Building a superpotential for a cored Dehnen halo, one function at a time

In the continuum in three dimensions, H = −½∇² + V(r) (ħ = 1, unit mass), with V(r) = −15(1 + 2r)/(1 + r)². Bound the lowest level E with ℓ = 0 and with ℓ = 1 by factorizing H. Errors are relative to the binding energy.

Bounds are rounded outwards (lower ones down, upper ones up). Errors come from the printed numbers, unless stated otherwise.

For ℓ = 0 and any φ(r), let A = d/dr − 1/r + φ. On reduced radial functions H = ½A†A + L, where L = V + ½(φ′ + 2φ/r − φ²), so E ≥ inf L (Barta), as A†A ≥ 0. If the solution of Au = 0 has a finite norm and energy, it gives the upper bound ⟨L⟩. Maximizing inf L is a convex problem. Of 27 candidate terms, each step adds the one that does best and can be rounded and proved in interval arithmetic, with near ties going to the shorter formula. A few of the others, picked by rank, are compared with it, using unrounded and uncertified optima. The tables give each step's bounds, L at a few radii, and the time to round and prove the lower bound. Errors are measured from the middle of the node count's interval.

1. Alone, r e^(−0.5r) leaves an error of 0.65%. Using r/√(1 + r²) instead would make it 1.5 times as large, and using r e^(−0.25r²) instead would make it 4.4 times as large. With φ = 3.2r e^(−0.5r), L = 4.8e^(−0.5r) − 0.8r e^(−0.5r) − 15/(1 + r)² − 30r/(1 + r)² − 5.12r²e^(−r) ≥ −10.722, tightest at r ≈ 0.83.
2. Adding r e^(−r²) removes 69% of the error. That gain would be 99% as large with r/√(4 + r²), under 1% with 1/√r and under 1% with a constant. With φ = 3.43r e^(−0.5r) − 0.255r e^(−r²), L = 5.145e^(−0.5r) − 0.8575r e^(−0.5r) − 15/(1 + r)² − 30r/(1 + r)² − 5.88245r²e^(−r) − 0.3825e^(−r²) + 0.255r²e^(−r²) + 0.87465r²e^(−r(0.5 + r)) − 0.0325125r²e^(−2r²) ≥ −10.674, tightest at r ≈ 0.45 and 1.1.
3. Adding r/(0.04 + r²) removes 9.3% of the error. That gain would be 84% as large with r/√(1 + r²), under 1% with 1/√r and under 1% with a constant. With φ = 3.4r e^(−0.5r) − 0.21r e^(−r²) − 0.007r/(0.04 + r²), φ′ = 1.7(2 − r)e^(−0.5r) + 0.21(2r² − 1)e^(−r²) + 0.175(1 + 5r)(5r − 1)/(1 + 25r²)² and L ≥ −10.672, tightest at r ≈ 0.39 and 1.1.
4. Adding r e^(−0.25r²) removes 46% of the error. That gain would be 45% as large with r/(4 + r²). With φ = 4.2r e^(−0.5r) − 0.3r e^(−r²) − 0.0146r/(0.04 + r²) − 0.545r e^(−0.25r²), φ′ = 2.1(2 − r)e^(−0.5r) + 0.3(2r² − 1)e^(−r²) + 0.365(1 + 5r)(5r − 1)/(1 + 25r²)² + 0.2725(r² − 2)e^(−0.25r²) and L ≥ −10.663, tightest at r ≈ 0.55 and 1.3.
5. Adding r/√(4 + r²) removes 95% of the error. That gain would be 99% as large with r e^(−2r). With φ = 3.15r e^(−0.5r) + 0.01r e^(−r²) − 0.00748r/(0.04 + r²) − 0.7166r e^(−0.25r²) + 1.4669r/√(4 + r²), φ′ = 1.575(2 − r)e^(−0.5r) + 0.01(1 − 2r²)e^(−r²) + 0.187(1 + 5r)(5r − 1)/(1 + 25r²)² + 0.3583(r² − 2)e^(−0.25r²) + 5.8676/(4 + r²)^(3/2) and L ≥ −10.65302, tightest at r ≈ 0.14, 0.48 and 0.98.

A validated node count gives −10.6525038 < E < −10.6525037.
step | lower | error | upper | error | L(0.1) | L(0.42) | L(0.75) | L(1.2) | L(2) | time
1 | −10.722 | 0.65% | u ∉ L² | – | −10.433 | −10.663 | −10.719 | −10.650 | −9.928 | 20 ms
2 | −10.674 | 0.20% | u ∉ L² | – | −10.485 | −10.673 | −10.663 | −10.672 | −10.221 | 50 ms
3 | −10.672 | 0.18% | u ∉ L² | – | −10.639 | −10.671 | −10.665 | −10.666 | −10.175 | 80 ms
4 | −10.663 | 0.099% | u ∉ L² | – | −10.660 | −10.657 | −10.657 | −10.662 | −10.444 | 0.1 s
5 | −10.65302 | 0.0048% | −10.6524999 | 0.000036% | −10.64996 | −10.65288 | −10.65273 | −10.65266 | −10.64782 | 0.2 s

Refitting without one term multiplies the final unrounded error by 51 (r e^(−0.5r)), 1.1 (r e^(−r²)), 6.6 (r/(0.04 + r²)), 37 (r e^(−0.25r²)) and 20 (r/√(4 + r²)). At step 5 the dual optimum (uncertified), the lowest-energy distribution that these terms can't rule out, puts probabilities 0.033, 0.415, 0.480 and 0.072 at r ≈ 0.137, 0.474, 0.984 and 1.71. Its ⟨r⟩ ≈ 0.797 and ⟨V⟩ ≈ −12.1 compare with the true 0.797 and −12.1.

For ℓ = 1, L = V + ½(φ′ + 4φ/r − φ²).

1. Alone, r/√(1 + r²) leaves an error of 1.5%. Using r e^(−0.5r) instead would make it about the same, and using r/(4 + r²) instead would make it 2.1 times as large. With φ = 2.5r/√(1 + r²), L = 6.25/√(1 + r²) − 3.125r²/(1 + r²) − 15/(1 + r)² − 30r/(1 + r)² − 1.25r²/(1 + r²)^(3/2) ≥ −8.86, tightest at r ≈ 1.2. Here u = r² exp(−2.5√(1 + r²)).
2. Adding r e^(−0.2r) removes 45% of the error. That gain would be 88% as large with r/√(25 + r²). With φ = 2r/√(1 + r²) + 0.48r e^(−0.2r), L = 1.2e^(−0.2r) − 0.048r e^(−0.2r) + 5/√(1 + r²) − 0.1152r²e^(−0.4r) − 0.96r²e^(−0.2r)/√(1 + r²) − 2r²/(1 + r²) − 15/(1 + r)² − 30r/(1 + r)² − r²/(1 + r²)^(3/2) ≥ −8.803, tightest at r ≈ 0.019 and 1.3. Here u = r² exp(−2√(1 + r²) + 12e^(−0.2r) + 2.4r e^(−0.2r)).
3. Adding r/√(0.04 + r²) removes 98% of the error. That gain would be 99% as large with e^(−r). With φ = 1.16r/√(1 + r²) + 1.0243r e^(−0.2r) + 0.1123r/√(0.04 + r²), φ′ = 1.16/(1 + r²)^(3/2) + 0.20486(5 − r)e^(−0.2r) + 0.5615/(1 + 25r²)^(3/2) and L ≥ −8.7344, tightest at r ≈ 0.64 and 1.8.

A validated node count gives −8.73323670 < E < −8.73323669.
step | lower | error | upper | error | L(0.3) | L(0.76) | L(1.2) | L(1.7) | L(3) | time
1 | −8.86 | 1.5% | −8.722 | 0.13% | −8.57 | −8.74 | −8.85 | −8.68 | −7.75 | 20 ms
2 | −8.803 | 0.80% | −8.7320 | 0.014% | −8.627 | −8.675 | −8.795 | −8.755 | −8.298 | 50 ms
3 | −8.7344 | 0.013% | −8.7332327 | 0.000046% | −8.6723 | −8.7340 | −8.7343 | −8.7343 | −8.7010 | 0.1 s

At step 3 the dual optimum (uncertified), the lowest-energy distribution that these terms can't rule out, puts probabilities 0.279, 0.515 and 0.206 at r ≈ 0.640, 1.27 and 1.85. Its ⟨r⟩ ≈ 1.21 and ⟨V⟩ ≈ −10.6 compare with the true 1.22 and −10.6.

These factorizations alone put the excitation energy between 1.9180 and 1.9198.